Weighted Anderson clusters for the spin-(½, ½, 1, 1) Heisenberg polyacene strip

Each cell n ∈ ℤ has spins aₙ, bₙ, cₙ and dₙ of lengths ½, ½, 1 and 1 (ħ = 1), and

H = Σₙ [aₙ·cₙ + bₙ·dₙ + cₙ·aₙ₊₁ + dₙ·bₙ₊₁ + 2 aₙ·bₙ].

Bound the ground-state energy per cell, e, by sharing each coupling among its copies in a finite cluster, equally and then optimally.

Gaps and percentage ranges come from the printed, rounded bounds, and the ranges are rounded outwards (lower ends down, upper ends up).

If the translates of K add up to H, then e is at least K's lowest level. All bounds are verified and rounded outwards. On the consecutive sites c₁, d₁, a₂, b₂, c₂, d₂ (written c₁…d₂), equal shares give

K = a₂·c₂ + b₂·d₂ + c₁·a₂ + d₁·b₂ + 2 a₂·b₂.

The lowest sectors of K begin at −3.5 for total spin 0 (9 multiplets), −3.441 for 1 (21), −3.312 for 2 (21) and −3.073 for 3 (13). So e ≥ −3.5.

On b₁…d₂, equal shares give

K = a₂·c₂ + (1/2) (b₁·d₁ + b₂·d₂) + c₁·a₂ + d₁·b₂ + 2 a₂·b₂.

The lowest sectors of K begin at −3.5842 for total spin ½ (30 multiplets), −3.504 for 3/2 (42), −3.343 for 5/2 (34) and −2.738 for 7/2 (18). So e ≥ −3.585.

The lowest multiplet has ⟨b₁·d₁⟩ = −0.95 and ⟨b₂·d₂⟩ = −0.57. To first order, moving part of a positive coupling to a copy with a higher mean raises the level. Optimizing and rounding gives

K = a₂·c₂ + 0.1 b₁·d₁ + 0.9 b₂·d₂ + c₁·a₂ + d₁·b₂ + 2 a₂·b₂.

The lowest sectors of K begin at −3.48101 for total spin ½, −3.393 for 3/2, −3.233 for 5/2 and −2.969 for 7/2. So e ≥ −3.482. This cluster's −3.480 in the table below uses the shares before rounding.

Matrix-product states of bond dimension χ give e ≤ −3.018 (χ = 2), −3.341 (χ = 4), −3.359 (χ = 8), −3.368 (χ = 16), −3.370 (χ = 32) and −3.371 (χ = 48). For 10 of the 20 clusters tried, picked by their results, the table has the lower bound with equal shares, that level's total spin, and the bound with optimized shares. A gap is the distance to −3.371 as a fraction of |e| ≈ 3.371.

cluster | spins | states | equal shares | total spin | gap | optimized | gap | time
a₁…b₂ | 6 | 144 | −4.221 | 0 | 25% | −4.221 | 25% | 0.02 s
b₁…c₂ | 6 | 216 | −3.841 | 3/2 | 14% | −3.841 | 14% | 0.01 s
d₁…a₃ | 6 | 216 | −3.841 | 3/2 | 14% | −3.841 | 14% | 0.01 s
c₁…d₂ | 6 | 324 | −3.5 | 0 | 3.8% | −3.5 | 3.8% | 0.01 s
b₁…d₂ | 7 | 648 | −3.585 | ½ | 6.3% | −3.480 | 3.2% | 0.04 s
a₁…d₂ | 8 | 1296 | −3.684 | 0 | 9.3% | −3.478 | 3.2% | 0.09 s
a₁…a₃ | 9 | 2592 | −3.750 | ½ | 11% | −3.462 | 2.7% | 0.2 s
c₁…c₃ | 9 | 3888 | −3.526 | 1 | 4.6% | −3.451 | 2.4% | 0.3 s
c₁…d₃ | 10 | 11664 | −3.440 | 0 | 2.0% | −3.435 | 1.9% | 0.5 s
a₁…c₃ | 11 | 15552 | −3.627 | 1 | 7.6% | −3.437 | 2.0% | 1 s

So −3.435 ≤ e ≤ −3.371. The lower bound comes from the row c₁…d₃, whose shares are listed below. The cluster a₁…b₂, which cuts c₀·a₁, d₀·b₁ on the left and a₂·c₂, b₂·d₂ on the right, leaves an optimized gap of 0.850, which is 6.6 times the 0.129 of c₁…d₂, which cuts a₁·c₁, b₁·d₁ on the left and c₂·a₃, d₂·b₃ on the right. On a₁…a₃ optimizing gains 0.288. With the rest kept equal, reweighting aₙ·cₙ, bₙ·dₙ and cₙ·aₙ₊₁ alone recovers 35% of the unrounded gain; aₙ·bₙ alone, 9% (separate gains need not add up).

On c₁…d₃, the rounded shares below, listed from left to right, prove e ≥ −3.435. At the optimum, some state of the lowest level gives all copies of a term one mean. The means are uncertified.

term | copies' means at equal shares | new shares | common mean at the optimum | trial state
aₙ·cₙ | −0.65, −0.72 | 0.54, 0.46 | −0.684 | −0.666
bₙ·dₙ | −0.65, −0.72 | 0.54, 0.46 | −0.684 | −0.666
cₙ·aₙ₊₁ | −0.72, −0.65 | 0.46, 0.54 | −0.684 | −0.666
dₙ·bₙ₊₁ | −0.72, −0.65 | 0.46, 0.54 | −0.684 | −0.666
aₙ·bₙ | −0.35, −0.35 | 1, 1 | −0.350 | −0.354

The classical energy is −2.5, so fluctuations deepen it by 34.8 to 37.4%. Linear spin-wave theory gives −3.3372, above [−3.435, −3.371].

With coupling J on aₙ·bₙ, the cluster b₁…d₂ has these rounded best shares. The upper bounds use χ ≤ 16.

J | equal-share bound | shares of bₙ·dₙ | e ≥ | e ≤
0.5 | −3.189 | 0, 1 | −3.088 | −2.972
1 | −3.287 | 0.1, 0.9 | −3.187 | −3.072
3 | −4.002 | 0.1, 0.9 | −3.879 | −3.772
4 | −4.512 | 0, 1 | −4.373 | −4.262